Half molecule, half atom: a lower bound for masses 1, 1/2 and 0.1 and charges −1, −1 and 2

In the 3D continuum (ħ = 1), three particles with masses 1, 1/2 and 0.1 and charges −1, −1 and 2 have
H = p₁²/2 + p₂² + 5p₃² + 1/r₁₂ − 2/r₁₃ − 2/r₂₃.
E is the bottom of the spectrum at zero total momentum.

Final and intermediate bounds are rounded outwards (lower ones down, upper ones up), with their coefficients and those of P rounded in the safe direction. Gaps come from the printed bounds.

1. The split. H is the sum of a molecule with 1 and 2 fixed and an atom with 3 fixed, so E is at least the sum of their lowest energies:
H′ = 5p₃² + 1.76(0.55/r₁₂ − 1/r₁₃ − 1/r₂₃),
H″ = p₁²/2 + p₂² + 0.032/r₁₂ − 0.24/r₁₃ − 0.24/r₂₃.
By scaling, H′ is at least 0.1·1.76² times the least value of ε + 0.55/R, where ε is the lowest level of h = −∇²/2 − 1/r₁ − 1/r₂ with centres R apart.

2. The molecule at a few distances. Put ξ = (r₁ + r₂)/R, η = (r₂ − r₁)/R, x = η² and ψ = (ξ + c)^σ·e^(−pξ)P(x), with σ = 2R/(2p) − 1. Then hψ/ψ + 2p²/R² = (GP/P − f)/(2r₁r₂), where y = 1/(ξ + c),
f = σ[2pc + σ + 1 − 2(p(c² − 1) + cσ)y + (σ − 1)(c² − 1)y²] and GP = (1 − x)(p²P − 2P′ − 4xP″) + 4xP′.
By Barta's inequality, P > 0 and GP ≥ P·max f prove that h is at least −2p²/R². P comes from the power series, and a polynomial is nonnegative on [0, 1] if its coefficients' running sums are.
R = 0.62, p = 0.566: σ = 1.24/1.132 − 1 ≈ 0.095406, and c = 0.94 gives f ≤ 0.2061 − 0.0045y + 0.0101y² ≤ 0.2065 for 0 < y ≤ 1/1.94. P = 1 + 0.056x has GP − 0.2065P = 0.001856 + 0.022019936x − 0.017939936x² ≥ 0. So R²ε ≥ −0.640712.
R = 1, p = 0.856: σ = 2/1.712 − 1 ≈ 0.16822, and c = 0.92 gives f ≤ 0.4615 − 0.0078y + 0.0215y² ≤ 0.4633 for 0 < y ≤ 1/1.92. P = 1 + 0.134x has GP − 0.4633P = 0.001436 + 0.107368424x − 0.098186624x² ≥ 0. So R²ε ≥ −1.465472.
R = 1.3, p = 1.07: σ = 2.6/2.14 − 1 ≈ 0.21495, and c = 0.9 gives f ≤ 0.676 + 0.005y + 0.033y² ≤ 0.688 for 0 < y ≤ 1/1.9. P = 1 + 0.22x has GP − 0.688P = 0.0169 + 0.275618x − 0.251878x² ≥ 0. So R²ε ≥ −2.2898.
R = 1.9, p = 1.43: σ = 3.8/2.86 − 1 ≈ 0.32867, and c = 0.9 gives f ≤ 1.283 − 0.015y + 0.042y² ≤ 1.287 for 0 < y ≤ 1/1.9. P = 1 + 0.378x + 0.042x² has GP − 1.287P = 0.0019 + 0.0055862x + 0.0988596x² − 0.0858858x³ ≥ 0. So R²ε ≥ −4.0898.
R = 3.1, p = 2.09: σ = 6.2/4.18 − 1 ≈ 0.48325, and c = 0.9 gives f ≤ 2.535 − 0.036y + 0.048y² ≤ 2.535 for 0 < y ≤ 1/1.9. P = 1 + 0.91x + 0.23x² has GP − 2.535P = 0.0131 + 0.000021x + 1.046642x² − 1.004663x³ ≥ 0. So R²ε ≥ −8.7362.

3. Between them. R²ε is concave, since in units of R the operator R²h is linear in R. So it lies above its chords, and for U = ε + 0.55/R:
R ≤ 0.52: the united atom gives R²ε ≥ −2R², and U ≥ −0.943.
0.52 to 0.62: R²ε ≥ −0.021 − R, so U ≥ −0.021/R² − 0.45/R ≥ −0.944, with the minimum at R = 0.52.
0.62 to 1: R²ε ≥ 0.705 − 2.171R, so U ≥ 0.705/R² − 1.621/R ≥ −0.932, with the minimum at R ≈ 0.870.
1 to 1.3: R²ε ≥ 1.282 − 2.748R, so U ≥ 1.282/R² − 2.198/R ≥ −0.943, with the minimum at R ≈ 1.17.
1.3 to 1.9: R²ε ≥ 1.610 − 3R, so U ≥ 1.610/R² − 2.45/R ≥ −0.933, with the minimum at R ≈ 1.31.
1.9 to 3.1: R²ε ≥ 3.267 − 3.872R, so U ≥ 3.267/R² − 3.322/R ≥ −0.845, with the minimum at R ≈ 1.97.
R ≥ 3.1: ε rises with R (Lieb and Simon), so U ≥ −8.7362/3.1² ≥ −0.910.
So H′ ≥ −0.1·1.76²·0.944 ≥ −0.2925.

4. The atom. Without 0.032/r₁₂ the ground state is exp(−0.24r₁₃ − 0.12r₂₃), at −0.0288 − 0.0144 = −0.0432, and the next level is 0.0108 higher. The bare ground state has ⟨r₁₂⟩ = 3/0.48 + 3/0.24 − (3·0.24² + 7·0.24·0.12 + 3·0.12²)/(2·0.36³) ≤ 14.28, so by Cauchy–Schwarz 0.032/r₁₂ is at least 0.032/14.28 times its projector. That lifts this one state and leaves the next level where it is.
H″ ≥ −0.0432 + min(0.032/14.28, 0.0108) ≥ −0.0410. Together, E ≥ −0.2925 − 0.0410 = −0.3335.

5. Bazley's bound on the whole of H. With p₃² dropped, the bare state exp(−2r₁₃ − r₂₃) has ⟨r₁₂⟩ = 185/108, and the same projection gives E ≥ −3 + min(1/(185/108), 3/4) = −447/185 ≥ −2.4163.

6. A trial state. Any state's mean energy bounds E from above. Put r₁₂ = x + y, r₁₃ = x + z, r₂₃ = y + z, with volume r₁₂r₁₃r₂₃ dx dy dz. For the weight exp(−αx − βy − γz), let Π = αβγ. In units of 1/Π³, the overlap (the integral of 1) is 2(α + β + γ)(αβ + αγ + βγ) − 4Π, and the integral of 1/r₁₂ is 2α²β² + (α + β + γ)Π. By parts, ψ = e^(−F) has ⟨p²⟩ = ⟨∇²F⟩/2. Take ψ = exp(−r₁₂ − 5r₁₃/2 − 2r₂₃).
ψ² has (α, β, γ) = (7, 6, 9), Π = 378 and overlap 2·22·159 − 4·378 = 5484. 1/r₁₂ gives 2·42² + 8316 = 11844, 1/r₁₃ gives 2·63² + 8316 = 16254 and 1/r₂₃ gives 2·54² + 8316 = 14148.
Then p₁² gives 11844 + (5/2)·16254 = 52479, p₂² gives 11844 + 2·14148 = 40140 and p₃² gives (5/2)·16254 + 2·14148 = 68931. The kinetic energy is (1/2)·52479 + 40140 + 5·68931 = 822069/2 and the net attraction is −11844 + 2·16254 + 2·14148 = 48960.
Multiplying the exponents by λ gives ⟨H⟩ ≤ 74.952λ² − 8.9277λ. At λ ≈ 0.05956, E ≤ −8.9277²/(4·74.952) ≤ −0.2658.

Result: −0.3335 ≤ E ≤ −0.2658. Relative to the trial state's total binding, 0.2658, the gaps are 25.5% (molecule plus atom) and 809% (Bazley). A large basis gives −0.2818 (uncertified), 0.0517 above the lower bound and 0.016 below the upper.

Second case. Three particles with masses 1, 1/2 and 0.1 and charges −1, −1 and 4 have
H = p₁²/2 + p₂² + 5p₃² + 1/r₁₂ − 4/r₁₃ − 4/r₂₃.

1. The split.
H′ = 5p₃² + 3.28(0.3/r₁₂ − 1/r₁₃ − 1/r₂₃),
H″ = p₁²/2 + p₂² + 0.016/r₁₂ − 0.72/r₁₃ − 0.72/r₂₃.
By scaling, H′ is at least 0.1·3.28² times the least value of ε + 0.3/R, where ε is the lowest level of h = −∇²/2 − 1/r₁ − 1/r₂ with centres R apart.

2. The molecule at a few distances.
R = 0.58, p = 0.533: σ = 1.16/1.066 − 1 ≈ 0.088180, and c = 0.94 gives f ≤ 0.1844 − 0.0036y + 0.0094y² ≤ 0.1851 for 0 < y ≤ 1/1.94. P = 1 + 0.049x has GP − 0.1851P = 0.000989 + 0.014761461x − 0.013920361x² ≥ 0. So R²ε ≥ −0.568178.
R = 0.97, p = 0.834: σ = 1.94/1.668 − 1 ≈ 0.16307, and c = 0.925 gives f ≤ 0.4413 − 0.0099y + 0.0198y² ≤ 0.4416 for 0 < y ≤ 1/1.925. P = 1 + 0.126x has GP − 0.4416P = 0.001956 + 0.092442456x − 0.087640056x² ≥ 0. So R²ε ≥ −1.391112.
R = 1.6, p = 1.25: σ = 3.2/2.5 − 1 = 0.28, and c = 0.9 gives f ≤ 0.989 − 0.008y + 0.039y² ≤ 0.996 for 0 < y ≤ 1/1.9. P = 1 + 0.283x + 0.024x² has GP − 0.996P = 0.0005 + 0.0078195x + 0.0514085x² − 0.0375x³ ≥ 0. So R²ε ≥ −3.125.

3. Between them. R²ε is concave, since in units of R the operator R²h is linear in R. So it lies above its chords, and for U = ε + 0.3/R:
R ≤ 0.40: the united atom gives R²ε ≥ −2R², and U ≥ −1.25.
0.40 to 0.58: R²ε ≥ 0.231 − 1.379R, so U ≥ 0.231/R² − 1.079/R ≥ −1.261, with the minimum at R ≈ 0.428.
0.58 to 0.97: R²ε ≥ 0.656 − 2.111R, so U ≥ 0.656/R² − 1.811/R ≥ −1.250, with the minimum at R ≈ 0.724.
0.97 to 1.6: R²ε ≥ 1.279 − 2.753R, so U ≥ 1.279/R² − 2.453/R ≥ −1.177, with the minimum at R ≈ 1.04.
R ≥ 1.6: ε rises with R (Lieb and Simon), so U ≥ −3.125/1.6² ≥ −1.221.
So H′ ≥ −0.1·3.28²·1.261 ≥ −1.357.

4. The atom. Without 0.016/r₁₂ the ground state is exp(−0.72r₁₃ − 0.36r₂₃), at −0.2592 − 0.1296 = −0.3888, and the next level is 0.0972 higher. The bare ground state has ⟨r₁₂⟩ = 3/1.44 + 3/0.72 − (3·0.72² + 7·0.72·0.36 + 3·0.36²)/(2·1.08³) ≤ 4.759, so by Cauchy–Schwarz 0.016/r₁₂ is at least 0.016/4.759 times its projector.
H″ ≥ −0.3888 + min(0.016/4.759, 0.0972) ≥ −0.386. Together, E ≥ −1.357 − 0.386 = −1.743.

5. Bazley's bound on the whole of H. With p₃² dropped, the bare state exp(−4r₁₃ − 2r₂₃) has ⟨r₁₂⟩ = 185/216, and the same projection gives E ≥ −12 + min(1/(185/216), 3) = −2004/185 ≥ −10.833.

6. A trial state. Take ψ = exp(−3r₁₂/2 − 2r₁₃ − 3r₂₃/2).
ψ² has (α, β, γ) = (7, 6, 7), Π = 294 and overlap 2·20·133 − 4·294 = 4144. 1/r₁₂ gives 2·42² + 5880 = 9408, 1/r₁₃ gives 2·49² + 5880 = 10682 and 1/r₂₃ gives 2·42² + 5880 = 9408.
Then p₁² gives (3/2)·9408 + 2·10682 = 35476, p₂² gives (3/2)·9408 + (3/2)·9408 = 28224 and p₃² gives 2·10682 + (3/2)·9408 = 35476. The kinetic energy is (1/2)·35476 + 28224 + 5·35476 = 223342 and the net attraction is −9408 + 4·10682 + 4·9408 = 70952.
Multiplying the exponents by λ gives ⟨H⟩ ≤ 53.896λ² − 17.121λ. At λ ≈ 0.1588, E ≤ −17.121²/(4·53.896) ≤ −1.359.

Result: −1.743 ≤ E ≤ −1.359. Relative to the trial state's total binding, 1.359, the gaps are 28.3% (molecule plus atom) and 697% (Bazley). A large basis gives −1.409 (uncertified).